The mean square radius and mean inverse radius of an exciton in Haken's polaron potential, for l = 0

One particle moves in the 3D continuum with H = −½∇² + V, where V = −1/r − exp(−2r)/(2r) − exp(−4r)/(2r). Its lowest state with angular momentum l = 0 is ψ, with energy E₀. Enclose the mean square radius ⟨r²⟩ and the mean inverse radius ⟨1/r⟩, using trial functions that are exp(−κr) times a polynomial of n terms. Bounds are rounded outwards. Widths are taken from the printed bounds; other table entries, intermediate steps and diagnostics use unrounded values.

The bound τ is rounded up, except where it multiplies another number. The table's energies E are rounded up too.

The exponentials are at most 1, so V ≥ −2/r, and the second l = 0 level is at least that Coulomb problem's, β = −1/2.

Take the radial trial function φ = (1 − r/50)g, with g = exp(−7r/4). Averages over the density g²r² are [rᵏ exp(−μr)] = (343/16)(k + 2)!/(7/2 + μ)^(k + 3). Hφ = hg, with h = 77/(100r) − 253/160 + 49r/1600 + (−1/(2r) + 1/100) exp(−2r) + (−1/(2r) + 1/100) exp(−4r). The squared norm is 1 − 6/175 + 12/30625 = 29587/30625, while [(1 − r/50)h] ≈ −0.734137 and [h²] ≈ 0.649794. So E ≈ −0.75989, which before rounding leaves the variance σ² ≈ 0.095154. By Temple and Eckart, φ's angle to ψ has tan θ ≤ τ = σ/(β − E) = 0.30847/0.25989 ≈ 1.187.

A small angle alone does not bound an unbounded A. But expanding ⟨ψ|A|φ⟩ about either state shows that their means differ by at most τ(Δ + Δ_ψ), where Δ and Δ_ψ are the standard deviations of A in φ and ψ. For A = r², φ has ⟨A⟩ = 1387440/1449763 ≈ 0.9570 and ⟨A²⟩ ≈ 2.2891, so Δ = 1.172. The gap limits ψ's spread: Aψ's excited part has the energy ½⟨A′²⟩, so Δ_ψ² ≤ ⟨A′²⟩/(2(β − E)) = 7.695⟨r²⟩. The unknown X = ⟨r²⟩ then obeys X ≤ 2.348 + 3.293√X, so X ≤ 15.18. From below there is only ⟨A⟩ ≥ 0.

For A = 1/r, φ has ⟨A⟩ = 209517/118348 ≈ 1.770 and ⟨A²⟩ ≈ 6.2678, so Δ = 1.770. For l = 0, the kinetic energy T obeys T/2 − 2/r ≥ −4, so T ≤ 2(H + 4), and Hardy's 1/r² ≤ 8T gives Δ_ψ² ≤ 51.84 − ⟨A⟩² ≤ 7.201², with the lower bound found next. So ⟨A⟩ ≤ 1.770 + 1.187×(1.770 + 7.201) ≈ 12.42. From below there is only ⟨A⟩ ≥ 0.

Each row takes the round κ with the least τ, in a range set by a numerical estimate of ⟨r⟩, with round coefficients up to n = 2 and Ritz vectors beyond, all evaluated in exact rationals. The times leave out the search:
n | κ | ms | E | σ | τ | ⟨r²⟩ in φ | in ψ | ⟨1/r⟩ in φ | in ψ
1 | 7/4 | 0.5 | −0.763644 | 0.313 | 1.19 | 0.9796 | [0.0, 15.2] | 1.750 | [0.0, 12.4]
2 | 7/4 | 1 | −0.759892 | 0.308 | 1.19 | 0.9570 | [0.0, 15.2] | 1.770 | [0.0, 12.5]
3 | 2 | 3 | −0.789603 | 0.0488 | 0.169 | 1.395 | [0.84, 2.37] | 1.532 | [1.00, 3.01]
4 | no smaller τ found | – | – | – | – | – | – | – | –
6 | 9/4 | 8 | −0.790141 | 0.0263 | 0.0907 | 1.455 | [1.12, 1.97] | 1.525 | [1.23, 2.32]
8 | 9/4 | 16 | −0.790150 | 0.00535 | 0.0185 | 1.457 | [1.38, 1.56] | 1.524 | [1.46, 1.69]
12 | 5/2 | 29 | −0.790151 | 0.000288 | 0.000992 | 1.4572 | [1.4534, 1.4623] | 1.524 | [1.521, 1.533]

The last intervals are 0.61% and 0.79% of their middles wide. Finite differences (uncertified) give ⟨r²⟩ = 1.457 and ⟨1/r⟩ = 1.524, and the rest of the spectrum from −0.151, so β keeps 45% of the gap. The worked φ's true tan θ is 0.17, against 1.2. For ⟨r²⟩, the true Δ_ψ is 1.92, against the last row's bound of 3.18.